Positive operators on three qubits: is AB + BA ≥ 0?

X, Y, Z are Pauli matrices, and a string is a product of them. Show that A and B are nonnegative, and decide whether AB + BA ≥ 0, as it would be for numbers.
  (a) A = 4 − 3X₁X₂ + 2Z₁X₂ − Z₂; B = 3 − X₁ − Z₁X₂ − Y₂Y₃
  (b) A = 5 − 2X₁X₂ − Z₁X₂ + 4Z₂; B = 7 − 4X₁ − Z₁X₂ + 2Y₂Y₃
  (c) A = 3 + X₁X₂ + Z₁X₂ − Z₂; B = 7 + 4X₁ − 3Z₁X₂ − 2Y₂Y₃
  (d) A = 3 − X₁X₂ + 2Z₁X₂ + Z₂; B = 6 − 3X₁ + 4Z₁X₂ + Y₂Y₃

Bounds are rounded outwards (lower ones down, upper ones up).

(a) A sum Σ aP of mutually anticommuting strings squares to Σ a², so it is at least −√(Σ a²). Splitting the terms into such groups,
  −3X₁X₂ + 2Z₁X₂ − Z₂ ≥ −√(9 + 4 + 1) = −√14
and A ≥ 4 − √14 ≥ 0.25. Likewise
  −Z₁X₂ − Y₂Y₃ ≥ −√(1 + 1) = −√2
  −X₁ ≥ −1
and B ≥ 2 − √2 ≥ 0.58. If A and B commuted, that would settle it. But AB − BA = −6iY₁ + 6iX₁Z₂Y₃ − 4iY₁X₂ − 4iZ₁Z₂Y₃ + 2iZ₁Y₂ − 2iX₂Y₃.

Anticommuting pairs drop out of the symmetric product: AB + BA = 20 + 6X₂ − 18X₁X₂ + 4Z₁X₂ + 2X₁Z₂ − 6Z₂ − 8X₁ − 8Y₂Y₃. The question is whether M = AB + BA = 20 + 2H is nonnegative, where H = 3X₂ − 9X₁X₂ + 2Z₁X₂ + X₁Z₂ − 3Z₂ − 4X₁ − 4Y₂Y₃.

Take the state (unnormalized, with Z = 1 on ↑):
  4|↑↑↑⟩ + 3|↑↑↓⟩ + 4|↑↓↑⟩ − |↑↓↓⟩ + 5|↓↑↑⟩ + 2|↓↑↓⟩ + 4|↓↓↑⟩ on sites 1, 2 and 3, with ⟨X₁⟩ = 28/29, ⟨X₂⟩ = 22/29, ⟨Z₂⟩ = 7/29, ⟨X₁X₂⟩ = 68/87, ⟨X₁Z₂⟩ = 20/87, ⟨Z₁X₂⟩ = −14/87, ⟨Y₂Y₃⟩ = 16/29
This gives ⟨H⟩ = 3·(22/29) − 9·(68/87) + 2·(−14/87) + 20/87 − 3·(7/29) − 4·(28/29) − 4·(16/29) = −1013/87 ≤ −11.6436. Then ⟨M⟩ = 20 + 2·(−1013/87) = −286/87 ≤ −3.2873, so the inequality is false. M's least eigenvalue (uncertified) is about −3.300.

(b) Grouping the terms,
  −2X₁X₂ − Z₁X₂ + 4Z₂ ≥ −√(4 + 1 + 16) = −√21
and A ≥ 5 − √21 ≥ 0.41. Likewise
  −4X₁ − Z₁X₂ ≥ −√(16 + 1) = −√17
  2Y₂Y₃ ≥ −2
and B ≥ 5 − √17 ≥ 0.87. But AB − BA = −4iY₁ − 8iX₁Z₂Y₃ + 8iY₁X₂ − 4iZ₁Z₂Y₃ − 8iZ₁Y₂ − 16iX₂Y₃.

Now AB + BA = 72 + 16X₂ − 28X₁X₂ − 24Z₁X₂ − 32X₁Z₂ + 56Z₂ − 40X₁ + 20Y₂Y₃. The question is whether M = AB + BA = 72 + 4H is nonnegative, where H = 4X₂ − 7X₁X₂ − 6Z₁X₂ − 8X₁Z₂ + 14Z₂ − 10X₁ + 5Y₂Y₃.

Take the state:
  |↑↑↑⟩ + 2|↑↑↓⟩ + 5|↑↓↓⟩ + 2|↓↑↑⟩ + 2|↓↑↓⟩ − 4|↓↓↑⟩ + 3|↓↓↓⟩ on sites 1, 2 and 3, with ⟨X₁⟩ = 2/3, ⟨X₂⟩ = 16/63, ⟨Z₂⟩ = −37/63, ⟨X₁X₂⟩ = ⟨Z₁X₂⟩ = 8/21, ⟨X₁Z₂⟩ = −2/7, ⟨Y₂Y₃⟩ = −38/63
This gives ⟨H⟩ = 4·(16/63) − 7·(8/21) − 6·(8/21) − 8·(−2/7) + 14·(−37/63) − 10·(2/3) + 5·(−38/63) = −176/9 ≤ −19.5555. Then ⟨M⟩ = 72 + 4·(−176/9) = −56/9 ≤ −6.2222, so the inequality is false. M's least eigenvalue is about −6.435.

(c) Grouping the terms,
  X₁X₂ + Z₁X₂ − Z₂ ≥ −√(1 + 1 + 1) = −√3
and A ≥ 3 − √3 ≥ 1.26. Likewise
  4X₁ − 3Z₁X₂ ≥ −√(16 + 9) = −5
  −2Y₂Y₃ ≥ −2
and B ≥ 0. But AB − BA = 6iY₁ − 4iX₁Z₂Y₃ + 8iY₁X₂ − 4iZ₁Z₂Y₃ + 6iZ₁Y₂ − 4iX₂Y₃.

Now AB + BA = 36 + 8X₂ + 14X₁X₂ − 4Z₁X₂ − 8X₁Z₂ − 14Z₂ + 24X₁ − 12Y₂Y₃. The question is whether M = AB + BA = 36 + 2H is nonnegative, where H = 4X₂ + 7X₁X₂ − 2Z₁X₂ − 4X₁Z₂ − 7Z₂ + 12X₁ − 6Y₂Y₃.

Take the state:
  7|↑↑↑⟩ + 5|↑↑↓⟩ + 5|↑↓↑⟩ − 2|↑↓↓⟩ − 6|↓↑↑⟩ − 6|↓↑↓⟩ − 5|↓↓↑⟩ + 3|↓↓↓⟩ on sites 1, 2 and 3, with ⟨X₁⟩ = −206/209, ⟨X₂⟩ = 74/209, ⟨Z₂⟩ = 83/209, ⟨X₁X₂⟩ = −4/11, ⟨X₁Z₂⟩ = −82/209, ⟨Z₁X₂⟩ = 26/209, ⟨Y₂Y₃⟩ = 174/209
This gives ⟨H⟩ = 4·(74/209) + 7·(−4/11) − 2·(26/209) − 4·(−82/209) − 7·(83/209) + 12·(−206/209) − 6·(174/209) = −4057/209 ≤ −19.4114. Then ⟨M⟩ = 36 + 2·(−4057/209) = −590/209 ≤ −2.8229, so the inequality is false. M's least eigenvalue is about −2.895.

(d) Grouping the terms,
  −X₁X₂ + 2Z₁X₂ + Z₂ ≥ −√(1 + 4 + 1) = −√6
and A ≥ 3 − √6 ≥ 0.55. Likewise
  −3X₁ + 4Z₁X₂ ≥ −√(9 + 16) = −5
  Y₂Y₃ ≥ −1
and B ≥ 0. But AB − BA = 8iY₁ − 2iX₁Z₂Y₃ − 12iY₁X₂ + 4iZ₁Z₂Y₃ + 8iZ₁Y₂ − 2iX₂Y₃.

Now AB + BA = 52 + 6X₂ − 12X₁X₂ + 48Z₁X₂ − 6X₁Z₂ + 12Z₂ − 18X₁ + 6Y₂Y₃. The question is whether M = AB + BA = 52 + 6H is nonnegative, where H = X₂ − 2X₁X₂ + 8Z₁X₂ − X₁Z₂ + 2Z₂ − 3X₁ + Y₂Y₃.

Take the state:
  7|↑↑↑⟩ + 2|↑↑↓⟩ − 7|↑↓↑⟩ + 3|↓↑↑⟩ + 2|↓↑↓⟩ + 2|↓↓↑⟩ + 3|↓↓↓⟩ on sites 1, 2 and 3, with ⟨X₁⟩ = 11/64, ⟨X₂⟩ = −37/64, ⟨Z₂⟩ = 1/32, ⟨X₁X₂⟩ = −1/64, ⟨X₁Z₂⟩ = 39/64, ⟨Z₁X₂⟩ = −61/64, ⟨Y₂Y₃⟩ = −19/64
This gives ⟨H⟩ = −37/64 − 2·(−1/64) + 8·(−61/64) − 39/64 + 2·(1/32) − 3·(11/64) − 19/64 = −305/32 ≤ −9.5312. Then ⟨M⟩ = 52 + 6·(−305/32) = −83/16 = −5.1875, so the inequality is false. M's least eigenvalue is about −5.353.